Closed-walk bounds for the Γ-matrix Kitaev model on the three-dimensional Lieb lattice

Eight-level systems, each with seven anticommuting Hermitian matrices Γ that square to 1, sit on the infinite three-dimensional Lieb lattice (a simple cubic lattice with an extra site on every bond). Its 3D cell has four sites (A, B1 to B3), and B1(0,1,0) is B1 shifted by (0,1,0) cells. Each cell's six bonds are equivalent, with K = 1: A–B1, A–B1(0,1,0), A–B2, A–B2(0,0,1), A–B3, A–B3(−1,0,0).
A site uses a different Γ for each of its bonds in H = Σ K ΓᵢΓⱼ. Bound the ground-state energy per site, e, without assuming a flux sector.

Bounds are rounded outwards (lower ones down, upper ones up), and any percentage after “over” down. Gaps come from the printed bounds.

Kitaev's mapping turns H into free Majorana fermions with conserved bond signs uᵢⱼ = −uⱼᵢ = ±1. For the best signs, e = −⟨|ε|⟩/2, averaged over the eigenvalues ε of Mᵢⱼ = iKuᵢⱼ. Row sums show |ε| ≤ 6. The moments μₙ = ⟨εⁿ⟩ count closed walks, and odd loops cancel against their reverses. Let w₁, w₂, w₃, w₄ be the mean product of iu around these loops, from −1 (π flux) to 1:
w₁: A–B3–A(1,0,0)–B1(1,1,0)–A(1,1,0)–B3(0,1,0)–A(0,1,0)–B1(0,1,0), three octagons a cell
w₂: A–B3–A(1,0,0)–B1(1,1,0)–A(1,1,0)–B3(0,1,0)–A(0,1,0)–B2(0,1,1)–A(0,1,1)–B1(0,1,1)–A(0,0,1)–B2(0,0,1), twelve dodecagons a cell
w₃: A–B3–A(1,0,0)–B3(1,0,0)–A(2,0,0)–B1(2,1,0)–A(2,1,0)–B3(1,1,0)–A(1,1,0)–B3(0,1,0)–A(0,1,0)–B1(0,1,0), six dodecagons a cell
w₄: A–B3–A(1,0,0)–B2(1,0,0)–A(1,0,−1)–B1(1,1,−1)–A(1,1,−1)–B3(0,1,−1)–A(0,1,−1)–B2(0,1,0)–A(0,1,0)–B1(0,1,0), four dodecagons a cell
With ΣK² = 6 at A and 2 at B1,
  μ₂ = 3
  μ₄ = 21
  μ₆ = 162
  μ₈ = 1329 + 12w₁
  μ₁₀ = 11358 + 360w₁
  μ₁₂ = 99906 + 6840w₁ + 72w₂ + 36w₃ + 24w₄

Per cell, M maps the amplitudes of three B sites onto only one A site, so 1/2 of the modes are zero in every sector. Leaving those out makes μ₀ = 1/2. Cauchy–Schwarz gives e ≥ −√(μ₀μ₂)/2 ≥ −0.6124. An even polynomial that touches t = |ε| from above at 2 and 3 uses more:
  1116 + 583t² − 32t⁴ + t⁶ − 1500t = (t − 2)²(t − 3)²(31 + 10t + t²) ≥ 0.
Averaging gives 1500⟨|ε|⟩ ≤ 1797 for any flux. So e ≥ −599/1000 = −0.599.

For a trial sector, take u = 1 along each bond as listed, but −1 on A–B3(−1,0,0) and A(0,0,1)–B2(0,0,2), repeated by (1,0,0), (0,1,1) and (0,1,−1). Then w₁ = −1, w₂ = 1, w₃ = 1 and w₄ = −1, and this sector has μ₄ = 21 and μ₆ = 162. Hölder's inequality gives e ≤ −√(μ₂³/μ₄)/2 ≤ −0.5669, and polynomials under |ε| of degree 8, 12, 16, 20 and 32 give −0.5977, −0.5986, −0.5987, −0.5987 and −0.5987. An uncertified band sum is −0.5987.

Any even polynomial above |ε| on [0, 6] bounds e from below once every loop is given its worst flux. A linear program picks one of each degree, and Sturm's theorem checks it. An entry keeps the bound of an earlier polynomial, of the same or a lower degree, where that is higher. The last two columns describe the uncertified optimum, and unlike the others use that two loops' signs can fix a third's.
degree | loop types | e ≥ | relative gap to −0.5987 | touches at t | w₁, w₂, w₃, w₄
2 | 0 | −0.6124 | 2.3% | 2.4 | –
4 | 0 | −0.6081 | 1.6% | 2.4, 6.0 | –
6 | 0 | −0.5989 | 0.033% | 1.9, 2.9 | –
8 | 1 | −0.5989 | 0.033% | 1.9, 2.9, 6.0 | −1
10 | 1 | −0.5988 | 0.017% | 1.8, 2.5, 2.9 | −1
12 | 4 | −0.5988 | 0.017% | 1.8, 2.4, 2.9 | −1, 1, 1, −1
14 | 4 | −0.5988 | 0.017% | 1.7, 1.8, 2.0, 2.8, 3.0 | −1, 1, 1, −1
16 | 17 | −0.5988 | 0.017% | 1.7, 1.8, 2.0, 2.8, 3.0 | −1, 1, 1, −1
18 | 17 | −0.5988 | 0.017% | 1.7, 1.8, 2.0, 2.8, 3.0 | −1, 1, 1, −1
20 | 113 | −0.5988 | 0.017% | 1.7, 1.9, 2.0, 2.4, 2.8, 2.9, 3.0 | −1, 1, 1, −1

The best lower bound is the table's entry for degree 10, from a separate polynomial that isn't printed. So −0.5988 ≤ e ≤ −0.5987. At degree 20, and using that two loops' signs can fix a third's, w₁ ≥ 0 would force e ≥ −0.5982, so over 50% of those octagons have π flux; and w₂ ≤ −0.15 would force e ≥ −0.5986, so over 42% of those dodecagons have zero flux. Only w₁, w₂ and w₃ were tested in this way.